Exactly solvable pieces for the spin-1/2 Heisenberg model on the J₁–J₂–J₃ square lattice, J = (1, 1, −1)

Spins 1/2 sit on the infinite J₁–J₂–J₃ square lattice. Its 2D cell has one site (A), and A(1,0) is A shifted by (1,0) cells. Each cell's six bonds form three symmetry classes:
class 1, J₁ = 1: A–A(1,0), A–A(0,1) (first neighbours, making a connected net)
class 2, J₂ = 1: A–A(1,1), A–A(1,−1) (second neighbours, making separate nets)
class 3, J₃ = −1: A–A(2,0), A–A(0,2) (third neighbours, making separate nets)
H = Σ J Sᵢ·Sⱼ counts each bond once, with ħ = 1. Bound the ground-state energy per site, e.

Decimal bounds are rounded outwards (lower ones down, upper ones up). Gaps and percentages come from the printed numbers.

Let cₖ be the mean of ⟨S·S⟩ over class k. The classes have 2, 2 and 2 bonds per site, so e = 2c₁ + 2c₂ − 2c₃. An operator inequality on a small piece, averaged over its symmetry copies, constrains c₁, c₂ and c₃ in any state. Minimizing e under such constraints gives a lower bound. A piece's sites are numbered as listed, and a sum of spins shares its letter with its quantum number.

Single bonds allow −3/4 ≤ c₁, c₂, c₃ ≤ 1/4, so e ≥ −7/2, with the optimum c = (−3/4, −3/4, 1/4).

Stars.
(a) On the eight-arm star {A, A(1,0), A(−1,0), A(0,1), A(0,−1), A(1,1), A(1,−1), A(−1,1), A(−1,−1)}, K = S₂+…+S₉ and T = S₁+K give S₁·K = (1/2)T(T+1) − (1/2)K(K+1) − 3/8, with minimum −5/2 at (K, T) = (4, 7/2) (next −2 at (3, 5/2), then −3/2 at (2, 3/2)). Its bonds 1–2, 1–3, 1–4, 1–5 (class 1) and 1–6, 1–7, 1–8, 1–9 (class 2) give 4c₁ + 4c₂ ≥ −5/2, which the last optimum's −6 violates.
By c₃ ≤ 1/4 and (a), e = 2(−c₃) + (1/2)(4c₁ + 4c₂) ≥ −1/2 − 5/4 = −7/4, now at c = (−1/4, −3/8, 1/4).

Simplices.
(b) On the 5-site simplex {A, A(1,0), A(−1,0), A(0,1), A(0,−1)}, T = S₁+…+S₅ gives (the sum of all pairs' products among S₁, S₂, S₃, S₄, S₅) = (1/2)T(T+1) − 15/8, with minimum −3/2 at T = 1/2 (next 0 at 3/2, then 5/2 at 5/2). Its bonds 1–2, 1–3, 1–4, 1–5 (class 1), 2–4, 2–5, 3–4, 3–5 (class 2) and 2–3, 4–5 (class 3) give 4c₁ + 4c₂ + 2c₃ ≥ −3/2, which the last optimum's −2 violates.
By c₃ ≤ 1/4 and (b), e = 3(−c₃) + (1/2)(4c₁ + 4c₂ + 2c₃) ≥ −3/4 − 3/4 = −3/2, now at c = (−1/4, −1/4, 1/4).

Complete multipartite pieces.
(c) On the square pyramid {A, A(1,0), A(−1,0), A(0,1), A(0,−1)}, K = S₂+S₃, L = S₄+S₅ and T = S₁+K+L give S₁·K + S₁·L + K·L = (1/2)T(T+1) − (1/2)L(L+1) − (1/2)K(K+1) − 3/8, with minimum −2 at (K, L, T) = (1, 1, 1/2) (next −1 at (0, 1, 1/2)), up to swapping like groups of sites. Its bonds 1–2, 1–3, 1–4, 1–5 (class 1) and 2–4, 2–5, 3–4, 3–5 (class 2) give 4c₁ + 4c₂ ≥ −2, which the last optimum's −2 just meets.
They gain nothing, as c = (−1/4, −1/4, 1/4) still satisfies all 23 inequalities kept for these pieces. The others aren't listed here.

Pieces with weighted inner bonds.
(d) On the four-triangle windmill {A, A(1,0), A(1,1), A(−1,0), A(−1,−1), A(0,1), A(−1,1), A(0,−1), A(1,−1)}, K = S₂+S₃, L = S₄+S₅, M = S₆+S₇, N = S₈+S₉, P = K+L+M+N and T = S₁+P give 2S₁·P + S₈·S₉ + S₆·S₇ + S₄·S₅ + S₂·S₃ = T(T+1) − P(P+1) + (1/2)N(N+1) + (1/2)M(M+1) + (1/2)L(L+1) + (1/2)K(K+1) − 15/4, with minimum −4 at (K, L, M, N, P, T) = (0, 0, 0, 1, 1, 1/2), (0, 0, 1, 1, 2, 3/2), (0, 1, 1, 1, 3, 5/2) and (1, 1, 1, 1, 4, 7/2) (next −3), up to swapping like groups of sites. Its eight class-1 and four class-2 bonds, counted with their weights, give 12c₁ + 8c₂ ≥ −4, which the last optimum's −5 violates.
(e) On the 9-site piece {A, A(1,1), A(1,−1), A(−1,1), A(−1,−1), A(1,0), A(−1,0), A(0,1), A(0,−1)}, K = S₆+S₇, L = S₈+S₉, M = K+L, N = S₂+S₃+S₄+S₅+M and T = S₁+N give 2S₁·N + K·L = T(T+1) − N(N+1) + (1/2)M(M+1) − (1/2)L(L+1) − (1/2)K(K+1) − 3/4, with minimum −5 at (K, L, M, N, T) = (1, 1, 0, 2, 3/2) and (1, 1, 1, 3, 5/2) (next −4). Its four class-1 and eight class-2 bonds, counted with their weights, give 8c₁ + 12c₂ ≥ −5, which the last optimum's −5 just meets.
By c₃ ≤ 1/4, (d) and (e), e = 2(−c₃) + (1/10)(12c₁ + 8c₂) + (1/10)(8c₁ + 12c₂) ≥ −1/2 − 2/5 − 1/2 = −7/5, now at c = (−1/10, −7/20, 1/4).

Trial states give upper bounds.
Put A up, reversing with each step along the second axis. Then 1 of 2, 2 of 2 and 0 of 2 bonds are antiparallel, so c = (0, −1/4, 1/4) and e ≤ −1.
On each antiparallel bond, with i up and j down, now apply exp(−2iθ SˣᵢSʸⱼ), and write s = sin θ, u = cos θ. These gates commute, and a partner of spin S shortens a site's mean spin by u^(2S). Summing 2S over a site's partners gives m = 6. With g = uᵐ⁻¹, a gated bond's ⟨S·S⟩ is multiplied by gᵢgⱼ + s(gᵢ + gⱼ), and any other's by u^(2S) for each partner that its ends don't share:
  c₁ = (1/8)u⁴ − (1/8)u¹⁰ − (1/4)su⁵
  c₂ = −(1/4)u¹⁰ − (1/2)su⁵
  c₃ = (1/8)u⁶ + (1/8)u⁸
At s = 0.14, c ≈ (−0.02638, −0.29306, 0.23328) and e ≤ −1.1054.

Each row keeps the pieces above it, except in the last column. Gaps run from the exact fractions above to the −1.1054 of the gated state, relative to its magnitude.
pieces added | inequalities kept for these pieces (the strongest for each left side) | e ≥ | gap | e ≥ from these and single bonds
single bonds | 6 | −3.5000 | 217% | −3.5000
stars | 22 | −1.7500 | 58% | −1.7500
simplices | 5 | −1.5000 | 36% | −1.5000
complete multipartite pieces | 23 | −1.5000 | 36% | −1.5000
pieces with weighted inner bonds | 406 | −1.4000 | 27% | −1.4000
The last column also rests on:
  for complete multipartite pieces, e = 2(−c₃) + (1/2)(4c₁ + 4c₂) ≥ −1/2 − 1 = −3/2
Of the inequalities kept in all rows together, 451 aren't printed above, as no bound in the table needs them.

So −1.4000 ≤ e ≤ −1.1054. The gated state leaves slack 0.0167 in c₃ ≤ 1/4, 1.3390 in (d) and 1.2722 in (e). Multiplied by 2, 1/10 and 1/10, that is 11.3%, 45.5% and 43.2% of the gap of 0.2946. With e ≤ −1.1054, the inequalities above force c₁ ≥ −0.395; −0.584 ≤ c₂ ≤ 0.092; c₃ ≥ 0.118.